The ground-state spin of Cr₇ as a vertex-sharing double cubane

All 7 sites are Cr³⁺ (s = 3/2). H = Σ J Sᵢ·Sⱼ over 12 bonds (model values, cm⁻¹):
J = 10 on 1–2, 1–3, 1–4, 2–3, 2–4, 3–4, 4–5, 4–6, 4–7, 5–6, 5–7, 6–7
Without diagonalizing, which total spin from 1/2 to 21/2 has the least energy E(S)? M is the total Sᶻ.

Bounds are rounded outwards (lower ones down, upper ones up). Differences and the percentage come from the printed bounds.

Lieb–Mattis fails on the loop 1–2–3–1, with its 3 antiferromagnetic bonds. A best collinear state turns 2, 4, 5 down and frustrates 1–3, 2–4, 4–5, 6–7, for an energy −270 + 2×90 = −90 and |M| = 3/2.

S(A) sums the spins on the sites A, and a ⊗ b → c gives the sizes of two spins and of their sum. In a coupled state Sᵢ acts as gᵢS(A) (projection theorem), with g = 1 at first. Joining A to B adds the energy K times the product S(A)·S(B), where K = Σ J gᵢgⱼ over the bonds between them:
  Align S(1,5) to 3: g = 1/2.
  S₆ with S₇, 3/2 ⊗ 3/2 → 0: product (0 − 3.75 − 3.75)/2 = −3.75, K = 10, energy −37.5.
  S₂ with S₃, 3/2 ⊗ 3/2 → 0: product (0 − 3.75 − 3.75)/2 = −3.75, K = 10, energy −37.5.
  S(1,5) with S₄, 3 ⊗ 3/2 → 3/2: product (3.75 − 12 − 3.75)/2 = −6, K = 2×10×(1/2) = 10, energy −60.
So min E ≤ −2×37.5 − 60 = −135, with S = 3/2 carried by S(1,4,5). DMRG finds nothing lower, which leaves E(3/2) ≤ −135. Any sector with a lower bound above that is out.

Split H − 10M into solvable pieces, whose minima add up to a lower bound. M′ is a piece's own M:
  5 S(1,2,3,4)² − 10M′ is least at spin 0: 5×0 − 10×0 = 0; likewise S(4,5,6,7)²
The pieces' fields total 10 on 1, 2, 3, 5, 6, 7; 2×10 = 20 on 4. The field in excess on single spins costs at most 10×(3/2) = 15. Subtract the squares' s(s+1) terms, 150. The sum is −15 − 150 = −165, so at M = S, E(S) ≥ −165 + 10S. That reaches −135 at S ≈ 3.00, and excludes S ≥ 7/2.

A moment bound minimizes ⟨H⟩ requiring only ⟨O†O⟩ ≥ 0 for spin polynomials O of a given degree (at degree 3, scalars and vectors on connected sites), and that S² acts as S(S+1) in the moments used. Optimality adds two facts about a sector's lowest state: ⟨[H, Sᵢ·Sⱼ×Sₖ]⟩ = 0, and ⟨[O, [H, O]]⟩ ≥ 0 for O = Σ c Sᵢ·Sⱼ. Certified bounds on E(S) (costs are for S = 1/2), with a dash where one wasn't run:
S | multiplets | degree 1 (3 moments, <0.1 s) ≥ | degree 2 (19, <0.1 s) ≥ | + optimality (19, <0.1 s) ≥ | + degree 3 (62, 0.3 s) ≥ | trial ≤
1/2 | 210 | −147.14 | −137.54 | −137.54 | −137.54 | −134.99
3/2 | 364 | −150.01 | −135.24 | −135.24 | −135.01 | −135.00
5/2 | 426 | −147.40 | −127.80 | – | – | –
At S = 1/2 the degree 3 minimization didn't converge, so the previous column's bound is repeated.
The spins not listed are already excluded.

Degree 1 removes none; degree 2 removes S = 5/2; optimality removes none; degree 3 removes none. E(3/2) is enclosed to 0.01 cm⁻¹ (0.0074% of 135). The bounds don't decide between S = 1/2 and 3/2. The trial energy for S = 1/2 is within 0.01 cm⁻¹ of that for 3/2, and E(1/2) is enclosed to 2.55.